The Neumann gap of a polyomino of 16 squares

· A B C · · ·
· D E F · · ·
· · G H I J K
L M N O · · ·
· · · P · · ·

With ∂ψ/∂n = 0 on the boundary of these 16 unit squares, the continuum −∇² has λ₁ = 0. Bound λ₂. Does the Payne–Weinberger bound for convex regions survive?

Bounds are rounded outwards (lower ones down, upper ones up). Widths come from the printed bounds.

Let m be the mean of ψ on a square. Over adjacent pairs, Σ(m − m′)² ≤ ∫|∇ψ|², and the variance within the squares is at most ∫|∇ψ|²/π². Adding the variances between and within them gives 1/λ₂ ≤ 1/a + 1/π², where a is the gap of the squares' graph Laplacian.

Dropping AD, CF, FH and HO leaves a tree. Join every pair of squares by its path. By Cauchy–Schwarz, 16/a is at most the largest total length of the paths through one link.

link | smaller side | sizes | each side's summed distances to it | total length
EG | ABCDEF | 6, 10 | 7, 21 | 6×10 + 10×7 + 6×21 = 256
GN | LMNOP | 5, 11 | 6, 23 | 5×11 + 11×6 + 5×23 = 236
GH | HIJK | 4, 12 | 6, 24 | 4×12 + 12×6 + 4×24 = 216
HI | IJK | 3, 13 | 3, 36 | 3×13 + 13×3 + 3×36 = 186
BE | ABC | 3, 13 | 2, 33 | 3×13 + 13×2 + 3×33 = 164
IJ | JK | 2, 14 | 1, 49 | 2×14 + 14×1 + 2×49 = 140
MN | LM | 2, 14 | 1, 37 | 2×14 + 14×1 + 2×37 = 116
NO | OP | 2, 14 | 1, 37 | 2×14 + 14×1 + 2×37 = 116
JK | K | 1, 15 | 0, 63 | 15 + 63 = 78
LM | L | 1, 15 | 0, 51 | 15 + 51 = 66
OP | P | 1, 15 | 0, 51 | 15 + 51 = 66
AB | A | 1, 15 | 0, 47 | 15 + 47 = 62
BC | C | 1, 15 | 0, 47 | 15 + 47 = 62
DE | D | 1, 15 | 0, 37 | 15 + 37 = 52
EF | F | 1, 15 | 0, 37 | 15 + 37 = 52

So a ≥ 1/16 and λ₂ ≥ 0.0621. The full Laplacian has the diagonal (2, 3, 2, 2, 4, 3, 3, 4, 2, 2, 1, 1, 2, 3, 3, 1). With 0.187 taken off it, the pivots are 1.81, 2.26, 1.37, 1.08, 1.61, 0.585, 0.637, −8.76, 1.93, 1.29, 0.040, 0.813, 0.583, 0.426, 1.43, 0.112. Only H's is negative, so a > 0.187 and λ₂ ≥ 0.183. From above, try a bilinear ψ with these corner values:

 · −6 −5 −4 −4  ·  ·  ·
 · −5 −5 −3 −3  ·  ·  ·
 · −5 −4 −2  3 14 21 24
−9 −8 −5 −2  3 13 21 24
−9 −8 −5 −2 −2  ·  ·  ·
 ·  ·  · −2 −2  ·  ·  ·

Summed from A to P, ∫|∇ψ|² = (4 + 16 + 6 + 4 + 30 + 136 + 40 + 150 + 664 + 340 + 54 + 6 + 54 + 54 + 100 + 0)/6 = 829/3, ∫ψ² = (994 + 658 + 444 + 814 + 456 + 118 + 400 + 84 + 2782 + 10882 + 18252 + 2604 + 1548 + 468 + 64 + 144)/36 = 10178/9 and ∫ψ = 3/2. Without its mean, ψ gives λ₂ ≤ 0.245. On triangles of diameter h, Crouzeix–Raviart elements with Liu's correction, and conforming linear ones, give these lower and upper bounds:

h | edges | lower | upper | width/upper | time
1 | 109 | 0.203 | 0.243 | 16% | 7 ms
1/2 | 410 | 0.213 | 0.230 | 7.4% | 10 ms
1/4 | 1588 | 0.2184 | 0.2245 | 2.7% | 30 ms
1/8 | 6248 | 0.2201 | 0.2226 | 1.1% | 0.2 s (also bounding λ₃ to λ₆)

The farthest corners are 7 apart across and 2 in height. For a convex region, Payne and Weinberger would give λ₂ ≥ π²/53 = 0.186. Here it happens to hold, since λ₂ ≥ 0.2201.